H₄³⁺ as a kite, lowest π state: a two-sided bound from Temple's inequality, with the next level bounded by Sturmians

An electron moves around these fixed nuclei, with positions (x, y, z) in bohr:
  1: charge 1 at (1.47, 0, 0)
  2: charge 1 at (−1.05, 0, 0)
  3: charge 1 at (−0.21, 0.84, 0)
  4: charge 1 at (−0.21, −0.84, 0)
E is the lowest level that is odd in z. In atomic units, without the constant repulsion between the nuclei, H = −∇²/2 + V, where V is the sum over the nuclei of −(charge)/(distance from the nucleus). The lowest such state is χ = z times a positive function, as it has no nodes beyond those that its symmetry forces. Since ∇²χ = 0, ∇²(χf) = χΔf, where Δf = ∇²f + 2∇χ·∇f/χ.
A variational calculation with many Gaussians gives E ≈ −1.3486 (computed). It guides the search, but the proof does not rely on it. The task is to bound E from both sides, without a basis set. Proved bounds are rounded outwards at each step, and the window comes from the printed bounds.

Let E₁ be the next level among states that are odd in z and even in y, as the lowest one is. On these states (H − E)(H − E₁) ≥ 0, as no level lies between. For a trial state with mean ⟨H⟩ < E₁ and variance σ² = ⟨H²⟩ − ⟨H⟩², that gives
  ⟨H⟩ − σ²/(E₁ − ⟨H⟩) ≤ E ≤ ⟨H⟩ (Temple's inequality).
E₁ may be replaced by a proved lower bound that is still above ⟨H⟩, but not by a variational estimate, which is too high. So first bound E₁ from below.

Let T = (k² − ∇²)/2. By the Birman–Schwinger principle, H has as many levels below −k²/2 as −kT⁻¹V has eigenvalues above k. For one nucleus of charge Z, that operator's eigenvalues are Z/n, and its eigenfunctions are the Sturmians of shell n, which are hydrogen-like orbitals that all have the exponent k. Keep the shells n ≤ N on each nucleus, and raise its other eigenvalues to Z/(N + 1). In the inner product ⟨f|T|g⟩, that gives
  −kT⁻¹V ≤ C + F,
where the number C is the sum of Z/(N + 1) over the nuclei, and F is the sum of Z(1/n − 1/(N + 1)) times the projection on each shell that is kept. F has finite rank, so its eigenvalues are those of a small matrix of the Sturmians' overlaps. These are polynomials times exponentials, such as (1 + kR) exp(−kR) for two 1s Sturmians a distance R apart. If C plus F's second largest eigenvalue on these states is at most k, then E₁ ≥ −k²/2. Each step tries one more shell on each group of nuclei, up to N = 3, and keeps the best if it gains enough. Here are the smallest such k, rounded up, as shells are added, where N is listed for the groups of nuclei {1}, {2} and {3, 4}:
  N | size of the matrix | C | k | F's two largest eigenvalues | −k²/2, rounded down
  2, 2, 2 | 3 | 1.333 | 1.47 | 0.405, 0.134 | −1.09
  3, 2, 2 | 5 | 1.250 | 1.46 | 0.466, 0.201 | −1.07
  2, 3, 2 | 5 | 1.250 | 1.43 | 0.490, 0.174 | −1.03
  2, 2, 3 | 6 | 1.167 | 1.41 | 0.570, 0.238 | −1.00 (kept)
  3, 2, 3 | 8 | 1.083 | 1.38 | 0.640, 0.287 | −0.96 (kept)
  2, 3, 3 | 8 | 1.083 | 1.38 | 0.656, 0.289 | −0.96
  3, 3, 3 | 10 | 1.000 | 1.34 | 0.729, 0.331 | −0.90 (kept)
At k = 1.34, the condition was verified in interval arithmetic, which proves E₁ ≥ −0.9.

Terms that are alike share a coefficient, and are written as sums:
  Σ is over all the nuclei
  Σ_A is over nucleus 1
  Σ_B is over nucleus 2
  Σ_C is over nuclei 3 and 4
  Σ_K is over the pairs (2, 3) and (2, 4), 1.2 apart
  Σ_L is over the pair (3, 4), 1.7 apart
  Σ_M is over the pairs (1, 3) and (1, 4), 1.9 apart
  Σ_N is over the pair (1, 2), 2.5 apart
  Σ_T is over the triple (2, 3, 4)
Inside a sum, a, b and d are the electron's distances from the first, second and third nucleus. So |∇a| = 1 and Δa = 4/a, and c = ∇a·∇b is the cosine of the angle between the directions to the two nuclei. Also r² = x² + y² + z².

Now take ψ = χP, with P a combination of Slater-like functions, so that Hψ = χ(VP − ΔP/2). The variance is the mean square of Hψ/ψ − ⟨H⟩, the deviation of the local energy. The tables of regions show where that is large, but do not steer the search. Each round scans a fixed list of functions, with exponents and constants sized from the variational calculation, skipping any that are nearly combinations of those in use. Of the candidates that do not raise ⟨H⟩ too far, it keeps the one that gives the least σ². The others shown are sampled afterwards, favouring a low σ² or ⟨H⟩ but leaving out near-ties with the one kept. These rounds are only computed, and the last state is then treated rigorously.

Using the computed E, draw an exponent at random near 0.9√(−2E), and round it. Start with equal orbitals on all the nuclei, P = Σ(exp(−1.5a)).
Then ⟨H⟩ ≈ −1.32 and σ² ≈ 0.13. Temple's correction is about 0.13/0.42 ≈ 0.31.

Round 1. The variance comes from these regions:
  region | probability | share of σ² | mean deviation there
  within 0.5 of nucleus 1 | under 0.5% | 19% | 2.7
  within 0.5 of nucleus 2 | under 0.5% | 9% | 1.3
  within 0.5 of nucleus 3 or 4 | 1% | 21% | 1.5
  in between | 95% | 51% | −0.03
  over 3 from every nucleus | 4% | under 0.5% | −0.02
Some of the candidates have these Laplacians:
  f = exp(−2√(3 + r²)), Δf = (4r²/(3 + r²) + 2r²/((3 + r²)√(3 + r²)) − 10/√(3 + r²)) exp(−2√(3 + r²)).
  f = Σ_N((a − b)² exp(−0.75a − 0.75b)), Δf = Σ_N((8(a − b)/a − 3(a − b)²/a − 8(a − b)/b − 3(a − b)²/b + 4(1 − c) + 1.125(1 + c)(a − b)²) exp(−0.75a − 0.75b)).
  f = Σ_M((a + b)² exp(−0.75a − 0.75b)), Δf = Σ_M((8(a + b)/a − 3(a + b)²/a + 8(a + b)/b − 3(a + b)²/b + 4(1 + c) − 6(1 + c)(a + b) + 1.125(1 + c)(a + b)²) exp(−0.75a − 0.75b)).
  f = Σ_C(a exp(−2a)), Δf = Σ_C((4/a − 12 + 4a) exp(−2a)).
  f = exp(−2√(10 + r²)), Δf = (4r²/(10 + r²) + 2r²/((10 + r²)√(10 + r²)) − 10/√(10 + r²)) exp(−2√(10 + r²)).
With the coefficients that minimize σ² for each of the 90 candidates, the results include:
  function | its coefficient | ⟨H⟩ | σ²
  exp(−2√(3 + r²)) | 51 | −1.3420 | 0.0109
  Σ_L(exp(−1.5b)/(2 + a) + exp(−1.5a)/(2 + b)) | 0.98 | −1.3199 | 0.122
  Σ_N((a − b)² exp(−0.75a − 0.75b)) | −0.50 | −1.3323 | 0.0783
  Σ_M((a + b)² exp(−0.75a − 0.75b)) | 0.083 | −1.2754 | 0.0703
  Σ_C(a exp(−2a)) | 2.1 | −1.3324 | 0.0448
  exp(−2√(10 + r²)) | 490 | −1.3334 | 0.0247
Keep exp(−2√(3 + r²)). Rounded, P = Σ(exp(−1.5a)) + 50 exp(−2√(3 + r²)).
Then ⟨H⟩ ≈ −1.342 and σ² ≈ 0.011. Temple's correction is about 0.011/0.44 ≈ 0.025.

Round 2. The variance comes from these regions:
  region | probability | share of σ² | mean deviation there
  within 0.5 of nucleus 1 | under 0.5% | 16% | 0.9
  within 0.5 of nucleus 2 | under 0.5% | 2% | −0.07
  within 0.5 of nucleus 3 or 4 | 1% | 3% | 0.06
  in between | 96% | 73% | within ±0.005
  over 3 from every nucleus | 3% | 6% | −0.15
Some of the candidates have these Laplacians:
  f = exp(−1.5√(10 + r²)), Δf = (2.25r²/(10 + r²) + 1.5r²/((10 + r²)√(10 + r²)) − 7.5/√(10 + r²)) exp(−1.5√(10 + r²)).
  f = Σ_N(exp(−1.5b)/(5 + a)), Δf = Σ_N((−6/(b(5 + a)) + 2.25/(5 + a) − 4/(a(5 + a)²) + 3c/(5 + a)² + 2/(5 + a)³) exp(−1.5b)).
With the coefficients that minimize σ² for each of the 89 candidates, the results include:
  function | its coefficient | ⟨H⟩ | σ²
  Σ_T(abd exp(−0.5a − 0.5b − 0.5d)) | 0.058 | −1.3447 | 0.00821
  exp(−1.5√(10 + r²)) | 22 | −1.3455 | 0.00650
  Σ_T((a + b + d) exp(−0.5a − 0.5b − 0.5d)) | 0.35 | −1.3467 | 0.00691
  Σ_L(exp(−1.5b)/(5 + a) + exp(−1.5a)/(5 + b)) | no gain (meaning under about 1%)
  Σ_N(exp(−1.5b)/(5 + a)) | 3.1 | −1.3431 | 0.00967
Keep exp(−1.5√(10 + r²)). Rounded, P = Σ(exp(−1.5a)) + 50 exp(−2√(3 + r²)) + 20 exp(−1.5√(10 + r²)).
Then ⟨H⟩ ≈ −1.346 and σ² ≈ 0.0066. Temple's correction is about 0.0066/0.45 ≈ 0.015.

Round 3. The variance comes from these regions:
  region | probability | share of σ² | mean deviation there
  within 0.5 of nucleus 1 | under 0.5% | 14% | 0.7
  within 0.5 of nucleus 2 | under 0.5% | 4% | −0.22
  within 0.5 of nucleus 3 or 4 | 1% | 4% | −0.10
  in between | 95% | 78% | within ±0.005
  over 3 from every nucleus | 4% | under 0.5% | 0.005
Some of the candidates have these Laplacians:
  f = y² exp(−2√(3 + r²)), Δf = (2 + 4r²y²/(3 + r²) + 2r²y²/((3 + r²)√(3 + r²)) − 18y²/√(3 + r²)) exp(−2√(3 + r²)).
  f = Σ_N((a − b) exp(−1.5a)), Δf = Σ_N((4/a − 4/b − 9 + 6b/a + 2.25a − 2.25b + 3c) exp(−1.5a)).
  f = Σ_L(exp(−0.3a − 1.2b) + exp(−1.2a − 0.3b)), Δf = Σ_L((−1.2/a − 4.8/b + 0.09(17 + 8c)) exp(−0.3a − 1.2b) + (−4.8/a − 1.2/b + 0.09(17 + 8c)) exp(−1.2a − 0.3b)).
  f = Σ_K(exp(−a − b)), Δf = Σ_K((−4/a − 4/b + 2 + 2c) exp(−a − b)).
  f = Σ_N((a² − b²) exp(−2a)), Δf = Σ_N((−16a + 8b²/a + 4a² − 4b² + 8bc) exp(−2a)).
With the coefficients that minimize σ² for each of the 88 candidates, the results include:
  function | its coefficient | ⟨H⟩ | σ²
  y² exp(−2√(3 + r²)) | no gain
  Σ_N((a − b) exp(−1.5a)) | 0.17 | −1.3471 | 0.00432
  Σ_L(exp(−0.3a − 1.2b) + exp(−1.2a − 0.3b)) | 0.49 | −1.3460 | 0.00587
  Σ_K(exp(−a − b)) | 1.9 | −1.3478 | 0.00217
  Σ_N((a² − b²) exp(−2a)) | 0.061 | −1.3470 | 0.00430
Keep Σ_K(exp(−a − b)). Rounded, P = Σ(exp(−1.5a)) + 60 exp(−2√(3 + r²)) + 42 exp(−1.5√(10 + r²)) + 1.9 Σ_K(exp(−a − b)).
Then ⟨H⟩ ≈ −1.3478 and σ² ≈ 0.0022. Temple's correction is about 0.0022/0.45 ≈ 0.0049.

Round 4. The variance comes from these regions:
  region | probability | share of σ² | mean deviation there
  within 0.5 of nucleus 1 | under 0.5% | 8% | 0.23
  within 0.5 of nucleus 2 | under 0.5% | 21% | 0.27
  within 0.5 of nucleus 3 or 4 | 1% | 4% | −0.01
  in between | 94% | 60% | −0.004
  over 3 from every nucleus | 5% | 7% | 0.05
Some of the candidates have these Laplacians:
  f = Σ_K(ab exp(−0.75a − 0.75b)), Δf = Σ_K((4a/b + 4b/a − 1.5a(3 + c) − 1.5b(3 + c) + 2c + 1.125ab(1 + c)) exp(−0.75a − 0.75b)).
  f = Σ_K(ab exp(−a − b)), Δf = Σ_K((4a/b + 4b/a − 6a − 6b + 2c + 2ab − 2ac − 2bc + 2abc) exp(−a − b)).
  f = Σ_K(exp(−1.2a − 0.3b)), Δf = Σ_K((−4.8/a − 1.2/b + 0.09(17 + 8c)) exp(−1.2a − 0.3b)).
  f = Σ_B(exp(−4a)), Δf = Σ_B((16 − 16/a) exp(−4a)).
  f = Σ_L((a − b) exp(−1.5a) + (b − a) exp(−1.5b)), Δf = Σ_L((4/a − 4/b − 9 + 6b/a + 2.25a − 2.25b + 3c) exp(−1.5a) + (−4/a + 4/b − 9 + 6a/b − 2.25a + 2.25b + 3c) exp(−1.5b)).
  f = Σ_B(a exp(−2a)), Δf = Σ_B((4/a − 12 + 4a) exp(−2a)).
With the coefficients that minimize σ² for each of the 87 candidates, the results include:
  function | its coefficient | ⟨H⟩ | σ²
  Σ_K(ab exp(−0.75a − 0.75b)) | no gain
  Σ_K(ab exp(−a − b)) | 0.55 | −1.3482 | 0.00162
  exp(−2√(10 + r²)) | 110 | −1.3480 | 0.00209
  Σ_K(exp(−1.2a − 0.3b)) | no gain
  Σ_B(exp(−4a)) | −0.39 | −1.3479 | 0.00167
  Σ_L((a − b) exp(−1.5a) + (b − a) exp(−1.5b)) | −0.039 | −1.3478 | 0.00214
  Σ_B(a exp(−2a)) | 0.82 | −1.3481 | 0.00159
Keep Σ_B(a exp(−2a)). Rounded, P = Σ(exp(−1.5a)) + 60 exp(−2√(3 + r²)) + 40 exp(−1.5√(10 + r²)) + 1.9 Σ_K(exp(−a − b)) + 0.8 Σ_B(a exp(−2a)).
Then ⟨H⟩ ≈ −1.3481 and σ² ≈ 0.0016. Temple's correction is about 0.0016/0.45 ≈ 0.0036.

Round 5. The variance comes from these regions:
  region | probability | share of σ² | mean deviation there
  within 0.5 of nucleus 1 | under 0.5% | 11% | 0.22
  within 0.5 of nucleus 2 | under 0.5% | 4% | 0.12
  within 0.5 of nucleus 3 or 4 | 1% | 5% | −0.04
  in between | 94% | 74% | −0.002
  over 3 from every nucleus | 5% | 6% | 0.037
Some of the candidates have these Laplacians:
  f = Σ_A(exp(−1.5a)/(5 + a)), Δf = Σ_A((−6/(a(5 + a)) + 2.25/(5 + a) − 4/(a(5 + a)²) + 3/(5 + a)² + 2/(5 + a)³) exp(−1.5a)).
  f = Σ_C(a³ exp(−1.5a)), Δf = Σ_C((18a − 15a² + 2.25a³) exp(−1.5a)).
  f = Σ_N((a + b)² exp(−0.75a − 0.75b)), Δf = Σ_N((8(a + b)/a − 3(a + b)²/a + 8(a + b)/b − 3(a + b)²/b + 4(1 + c) − 6(1 + c)(a + b) + 1.125(1 + c)(a + b)²) exp(−0.75a − 0.75b)).
  f = Σ_M(exp(−0.3a − 1.2b)), Δf = Σ_M((−1.2/a − 4.8/b + 0.09(17 + 8c)) exp(−0.3a − 1.2b)).
  f = Σ_M(exp(−0.75a − 1.5b)), Δf = Σ_M((−3/a − 6/b + 2.8125 + 2.25c) exp(−0.75a − 1.5b)).
With the coefficients that minimize σ² for each of the 86 candidates, the results include:
  function | its coefficient | ⟨H⟩ | σ²
  Σ_A(exp(−1.5a)/(5 + a)) | −0.73 | −1.34817 | 0.00153
  Σ_C(a³ exp(−1.5a)) | −0.013 | −1.34823 | 0.00151
  Σ_N((a + b)² exp(−0.75a − 0.75b)) | −0.078 | −1.34826 | 0.00147
  Σ_M(exp(−0.3a − 1.2b)) | 0.64 | −1.34822 | 0.00124
  Σ_M(exp(−0.75a − 1.5b)) | 1.3 | −1.34815 | 0.00116
Keep Σ_M(exp(−0.75a − 1.5b)). Rounded, P = Σ(exp(−1.5a)) + 70 exp(−2√(3 + r²)) + 55 exp(−1.5√(10 + r²)) + 2.5 Σ_K(exp(−a − b)) + Σ_B(a exp(−2a)) + 1.3 Σ_M(exp(−0.75a − 1.5b)).
Then ⟨H⟩ ≈ −1.3481 and σ² ≈ 0.0012. Temple's correction is about 0.0012/0.45 ≈ 0.0027.

Round 6. The variance comes from these regions:
  region | probability | share of σ² | mean deviation there
  within 0.5 of nucleus 1 | under 0.5% | 6% | 0.08
  within 0.5 of nucleus 2 | under 0.5% | 1% | 0.05
  within 0.5 of nucleus 3 or 4 | 1% | 10% | 0.06
  in between | 94% | 70% | −0.003
  over 3 from every nucleus | 5% | 13% | 0.05
Some of the candidates have these Laplacians:
  f = r² exp(−1.5√(3 + r²)), Δf = (10 + 2.25r⁴/(3 + r²) + 1.5r⁴/((3 + r²)√(3 + r²)) − 13.5r²/√(3 + r²)) exp(−1.5√(3 + r²)).
  f = Σ_L(ab exp(−a − b)), Δf = Σ_L((4a/b + 4b/a − 6a − 6b + 2c + 2ab − 2ac − 2bc + 2abc) exp(−a − b)).
With the coefficients that minimize σ² for each of the 85 candidates, the results include:
  function | its coefficient | ⟨H⟩ | σ²
  exp(−2√(10 + r²)) | 250 | −1.34835 | 9.37×10⁻⁴
  r² exp(−1.5√(3 + r²)) | −0.68 | −1.34836 | 9.18×10⁻⁴
  Σ_L(ab exp(−a − b)) | 2.4 | −1.34834 | 7.77×10⁻⁴
  Σ_C(a exp(−2a)) | 0.54 | −1.34821 | 9.43×10⁻⁴
Keep Σ_L(ab exp(−a − b)). Rounded, P = Σ(exp(−1.5a)) + 66 exp(−2√(3 + r²)) + 40 exp(−1.5√(10 + r²)) + 3.4 Σ_K(exp(−a − b)) + Σ_B(a exp(−2a)) + 3 Σ_M(exp(−0.75a − 1.5b)) + 2.4 Σ_L(ab exp(−a − b)).
Then ⟨H⟩ ≈ −1.3484 and σ² ≈ 7.9×10⁻⁴. Temple's correction is about 7.9×10⁻⁴/0.45 ≈ 0.0018.
One more round still finds a gain, but only six rounds were planned, so stop here.

For the last state kept, integration with interval arithmetic on boxes, with separate bounds at the nuclei and far away, gives −1.34852 ≤ ⟨H⟩ ≤ −1.34821 and σ² ≤ 8.02×10⁻⁴. Temple's correction is at most 8.02×10⁻⁴/0.448 ≤ 0.00180, which proves −1.35032 ≤ E ≤ −1.34821, a window of 0.0021.